Finite-size gap criteria for a 6-state chain with a matrix-product ground state

On an infinite chain with the states |0⟩, |1⟩, |2⟩, |3⟩, |4⟩, |5⟩, Ω has amplitudes ⋯A(s₁)A(s₂)⋯, where
A(0) = [[0,0,0], [0,0,1], [0,0,0]]
A(1) = [[0,0,0], [0,0,0], [0,1,0]]
A(2) = [[0,1,0], [0,0,2], [0,0,0]]
A(3) = [[0,0,1], [0,0,0], [0,0,0]]
A(4) = [[1,0,0], [0,−1,0], [0,0,1]]
A(5) = [[0,0,0], [2,0,0], [0,−1,0]]
In H = Σhᵢ, each h projects 2 adjacent sites on the kernel of their density matrix in Ω. Bound the bulk gap Δ.

All bounds are rounded outwards (lower ones down, upper ones up). The percentage width comes from the printed bounds.

The entries of A(s₁)A(s₂) give the 2-site states that occur in Ω:
(1,1): 2|25⟩ + |44⟩
(1,2): −|24⟩ + |31⟩ − |35⟩ + |42⟩
(1,3): |20⟩ + 2|22⟩ + |34⟩ + |43⟩
(2,1): −2|45⟩ + 2|54⟩
(2,2): |01⟩ − |05⟩ + 2|21⟩ − 2|25⟩ + |44⟩ + 2|52⟩
(2,3): |04⟩ + 2|24⟩ − |40⟩ − 2|42⟩ + 2|53⟩
(3,1): 2|15⟩ − 2|55⟩
(3,2): −|14⟩ + |41⟩ − |45⟩ + |54⟩
(3,3): |10⟩ + 2|12⟩ + |44⟩ − |50⟩ − 2|52⟩
They span 9 of 36 dimensions. Products of length 2 span all 3×3 matrices and 3 sites have exactly 9 zero-energy states. So on any longer stretch those differ only by their end indices, and Ω is the infinite chain's only one. The range of h is the orthogonal complement, spanned by these orthogonal vectors (squared norms in brackets):
φ₁ = |00⟩ (1); φ₂ = |02⟩ (1); φ₃ = |03⟩ (1); φ₄ = |11⟩ (1); φ₅ = |13⟩ (1); φ₆ = |23⟩ (1); φ₇ = |30⟩ (1); φ₈ = |32⟩ (1); φ₉ = |33⟩ (1); φ₁₀ = |51⟩ (1)
φ₁₁ = |01⟩ + |05⟩ (2); φ₁₂ = |10⟩ + |50⟩ (2); φ₁₃ = |01⟩ − |05⟩ − |21⟩ (3); φ₁₄ = |10⟩ − |12⟩ − |50⟩ (3); φ₁₅ = |01⟩ − |05⟩ + 2|21⟩ + |25⟩ − 2|44⟩ − |52⟩ (12); φ₁₆ = |01⟩ − |05⟩ − 4|10⟩ − 8|12⟩ + 2|21⟩ − 3|25⟩ + 6|44⟩ + 4|50⟩ − 9|52⟩ (228)
φ₁₇ = |04⟩ + |40⟩ (2); φ₁₈ = |24⟩ + |42⟩ (2); φ₁₉ = |31⟩ + |35⟩ (2); φ₂₀ = |04⟩ − |40⟩ − |53⟩ (3); φ₂₁ = 2|04⟩ − 3|24⟩ − 3|31⟩ + 3|35⟩ − 2|40⟩ + 3|42⟩ + 4|53⟩ (60)
φ₂₂ = |14⟩ + |41⟩ (2)
φ₂₃ = |15⟩ + |55⟩ (2)
φ₂₄ = |20⟩ − |34⟩ (2); φ₂₅ = |20⟩ − |22⟩ + |34⟩ (3); φ₂₆ = |20⟩ + 2|22⟩ + |34⟩ − 6|43⟩ (42)
φ₂₇ = |45⟩ + |54⟩ (2)

H² is H plus anticommutators, and only those of overlapping terms can be negative. Projectors obey {h₁,h₂} ≥ −c(h₁ + h₂), where c² is the largest eigenvalue x < 1 of h₁h₂. Its distinct blocks with such an x above 0, with the inner products of the unnormalized vectors:
On the 42 states connected to |001⟩ h₁ and h₂ have ranks 30 and 30; x = 0.722
On the 37 states connected to |004⟩ h₁ and h₂ have ranks 29 and 29; x = 0.556
On the 30 states connected to |011⟩ h₁ and h₂ have ranks 20 and 20; x = 0.781
On the 35 states connected to |014⟩ h₁ and h₂ have ranks 23 and 23; x = 0.616
On the 23 states connected to |020⟩ h₁ and h₂ have ranks 19 and 19; (x − 1)¹⁵(3841600x⁴ − 2599744x³ + 352268x² − 6272x + 25) = 0; x = 0.500
φ₄|4⟩, φ₂₂|1⟩ against |4⟩φ₄, |1⟩φ₂₂: [[0,1], [1,1]]; (4x − 1)(x − 1) = 0; x = 1/4
φ₄|5⟩, φ₁₀|5⟩, φ₂₃|5⟩ against |1⟩φ₂₃, |5⟩φ₂₃: [[1,0], [0,1], [1,1]]; (2x − 1)(x − 1) = 0; x = 1/2
φ₂₂|5⟩, φ₂₃|4⟩, φ₂₇|5⟩ against |4⟩φ₂₃, |1⟩φ₂₇, |5⟩φ₂₇: [[1,1,0], [0,1,1], [1,0,1]]; (4x − 1)²(x − 1) = 0; x = 1/4
φ₈|0⟩, φ₈|2⟩, φ₉|4⟩, φ₂₄|3⟩, φ₂₅|3⟩, φ₂₆|3⟩ against |2⟩φ₃, |2⟩φ₆, |4⟩φ₉, |3⟩φ₂₄, |3⟩φ₂₅, |3⟩φ₂₆: [[0,0,0,1,1,1], [0,0,0,0,−1,2], [0,0,0,−1,1,1], [1,0,0,0,0,6], [1,−1,0,0,0,−6], [1,2,−6,0,0,−6]]; (49x − 1)(x − 1)⁵ = 0; x = 1/49
So c ≤ 0.884: H² ≥ (1 − 2c)H has coefficient −0.768 and fails.

Finite-size criteria. Let εₘ be the least nonzero level of m consecutive terms. Here ε₃ ≥ 0.1291, so for weights wⱼ the translates of (Σwⱼhⱼ)² sum to at least ε₃(Σwⱼ)²H/3, by Cauchy–Schwarz. That sum counts the products of terms n apart with weight qₙ = Σwⱼwⱼ₊ₙ. Compared with q₁H², it lacks only products of commuting terms, which are ≥ 0, and h² = h bounds its excess.
Knabe's flat weights: w = (1, 1, 1), q = (3, 2, 1), so 2H² + H ≥ (3²/3)·0.1291H, which is empty unless ε₃ > 1/3.
Gosset and Mozgunov's j(m + 1 − j): w = (3, 4, 3), q = (34, 24, 9), so 24H² + 10H ≥ (10²/3)·0.1291H, which is empty unless ε₃ > 3/10.

The transfer map E(X) = ΣA(s)XA(s)ᵀ is [[1,1,1], [4,1,5], [0,2,1]] on X₁₁,X₂₂,X₃₃, [[−1,2], [−2,−1]] on X₁₂,X₂₃ (likewise transposed) and 1 on X₁₃ (likewise transposed). From (x − 1)²(x − 5)(x² + 2x − 1)(x² + 2x + 5)² = 0 its top eigenvalue is λ = 5, with left eigenvector L = diag(2, 2, 3) and right R = diag(3, 8, 4). The next in modulus is −2.41, so the correlation length is 1.37.

Upper bound. Superpose, with phases zˣ = e^(ikx), the states in which site x has B in place of A, where B(0) = e₂₃, B(1) = 0, B(2) = 2e₂₃, B(3) = 0, B(4) = −e₂₂, B(5) = 2e₂₁ in matrix units eᵢⱼ. A term of H feels only the copies with B under it, and each φ with N ≠ 0 contributes:
φ | N = ⟨φ|BA + zAB⟩ | tr(N†LNR)/‖φ‖²
φ₁₅ | 2ze₁₁ − 2ze₂₂ + 2ze₃₃ | 34/3
φ₁₆ | −6ze₁₁ + 6ze₂₂ − 6ze₃₃ | 102/19
φ₁₇ | −ze₂₃ | 4
φ₁₈ | −ze₁₂ − 2ze₂₃ | 24
φ₂₀ | ze₂₃ | 8/3
φ₂₁ | 3ze₁₂ − 4ze₂₃ | 68/15
φ₂₂ | −ze₃₂ | 12
φ₂₄ | ze₁₃ | 4
φ₂₅ | −ze₁₃ | 8/3
φ₂₆ | 5ze₁₃ | 100/21
φ₂₇ | −2ze₂₁ + ze₃₂ | 24
The sum 99.33, over λ²tr(LR) = 850, is the energy per site: 0.1169 at k = π. Less their component 8/17 along Ω, copies 0,1,2,3 sites apart overlap by 72/289, −184/1445, 88/1445, −0.0295, and the Fourier sum of all overlaps is the squared norm per site, 88/119. So Δ ≤ 0.159. The single mode Σₓe^(ikx)(Oₓ − ⟨O⟩)Ω with O = |2⟩⟨0| and k = π gives 0.488. Optimizing B on 1, 2 sites (45, 270 parameters, 0.1 s) gives Δ ≤ 0.151, 0.133 at k = π.

The lower bounds from each length follow, but no length makes a finite-size criterion positive. A semidefinite program also finds a γ for which H² − γH splits into positive m-term pieces and positive distant products, so Δ ≥ γ.
m | largest matrix | εₘ ≥ | unknowns in the program | γ | seconds
2 | 42 | 0.1162 | 55 | fails (≈ −0.27) | 0.08
3 | 220 | 0.1291 | 2788 | 0.0361 | 13

So 0.0361 ≤ Δ ≤ 0.133, a width of 73% of the upper bound.